A one-dimensional cluster A₂B₂ with contact forces

The real line holds two bosons A of mass 3 and two bosons B of mass 1. H = Σpᵢ²/2mᵢ + Σgᵢⱼδ(xᵢ − xⱼ) over six pairs (ħ = 1), where g(AA) = 2, g(AB) = −4 and g(BB) = 1. Is A₂B₂ stable, and where is the bottom E of its spectrum?

Decimal bounds, including those on the margin of stability, are rounded outwards (lower ones down, upper ones up). Percentages come from the printed bounds.

A pair of reduced mass μ has the cusp exp(−κ|x|), with κ = −μg: κ(AA) = −2 × 3/2 = −3, κ(AB) = 4 × 3/4 = 3 and κ(BB) = −1 × 1/2 = −1/2. So AB is bound at −½ × 3 × 4 = −6.

Hall–Post: the internal kinetic energy is the sum of the pairs' relative ones with weights (mᵢ + mⱼ)/8, and each weight divides that pair's energy. Dropping the AA and BB repulsion leaves E ≥ −4 × 6/(1/2) = −48.

Barta: E is at least the least Hψ/ψ of any positive ψ. The product ψ of the six cusps cancels every δ, and decays in each gap at the rate a = Σκ of the pairs spanning it. With vᵢ = −∂ᵢ ln ψ/mᵢ, the four orderings up to reflection have
ordering | a | v | Hψ/ψ = −Σ½mv² | probability
AABB | 3, 12, 11/2 | −1, −3, 13/2, 11/2 | −3/2 − 27/2 − 169/8 − 121/8 = −205/4 | 55/633
ABAB | 3, 5/2, 11/2 | −1, 1/2, −1, 11/2 | −3/2 − 1/8 − 3/2 − 121/8 = −73/4 | 88/211
ABBA | 3, 5/2, 3 | −1, 1/2, −1/2, 1 | −3/2 − 1/8 − 1/8 − 3/2 = −13/4 | 242/633
BAAB | 11/2, 5/2, 11/2 | −11/2, 1, −1, 11/2 | −121/8 − 3/2 − 3/2 − 121/8 = −133/4 | 24/211
The least value, in AABB, proves E ≥ −205/4 = −51.2500. The probabilities go as 1/Πa, halved for ABBA and BAAB with no separate mirror image, and averaging gives E ≤ −14423/844 ≤ −17.0888.

The v need not be a gradient. Squaring ∂ᵢ + mᵢvᵢ proves E ≥ −max Σ½mv² whenever the separation speeds of two neighbours, before and after their exchange, add up to at least −2g: −4 for AA, 8 for AB and −2 for BB. The optimum rounds to this, with v reversed and negated in mirror images.
ordering | v | Σ½mv²
AABB | −0.36, −2.36, 4.57, 3.57 | 25.3637
ABAB | −2.53, −0.26, 0.81, 5.42 | 25.3075
ABBA | −2.89, 0.5, −0.5, 2.89 | 25.3063
BAAB | −4.73, 1, −1, 4.73 | 25.3729
In ABAB, for instance, AB has 2.27 + 5.73 = 8 with BAAB, BA has 1.07 + 6.93 = 8 with AABB and AB has 4.61 + 3.39 = 8 with ABBA. Hence E ≥ −25.3729.

For an upper bound, let the rate in a gap depend freely on the two groups that it separates: a = 5.6 for A–AB₂, 5.1 for B–A₂B, 10.6 for A₂–B₂ and 5.2 for AB–AB.
ordering | probability | v | Σ½mv² | contacts Σga
AABB | 0.1966 | −28/15, −5/3, 5.5, 5.1 | 37.52 | 11.2 − 42.4 + 5.1 = −26.1
ABAB | 0.4008 | −28/15, 0.4, 1/30, 5.1 | 18.31 | −22.4 − 20.8 − 20.4 = −63.6
ABBA | 0.1825 | −28/15, 0.4, −0.4, 28/15 | 10.61 | −22.4 + 5.2 − 22.4 = −39.6
BAAB | 0.2201 | −5.1, −1/30, 1/30, 5.1 | 26.01 | −20.4 + 10.4 − 20.4 = −30.4
The unrounded entries give E ≤ −22.1609, and sums of 3, 8 and 24 such functions, with identical particles told apart and then symmetrized, give −22.5981, −22.9662 and −23.0454 (1.5 s).

Against E ≤ −23.0454, relative gaps are 108% for Hall–Post, 122% for Barta and 10% for the unrounded v, whose bound is −25.3421 (10 ms). Dropping the AA repulsion lowers that to −28.981. Dropping the BB repulsion lowers that to −27.459. Uncertified, the optimum's multipliers (and the trial state) give probability 0.324 (0.403) to ABAB, 0.313 (0.232) to AABB and 0.261 (0.217) to BAAB, the trial state's three likeliest orderings, while ⟨δ⟩ is 0.79 (1.93) for AA, 3.39 (3.24) for AB and 1.95 (1.97) for BB.

The same bound on the fragments gives thresholds of at least −13.0997 for B + A₂B, −12 for AB + AB, at least −10.8583 for A + AB₂ and 0 for A₂ + B₂. So A₂B₂ is stable, by at least 9.9457, or about 43% of |E|.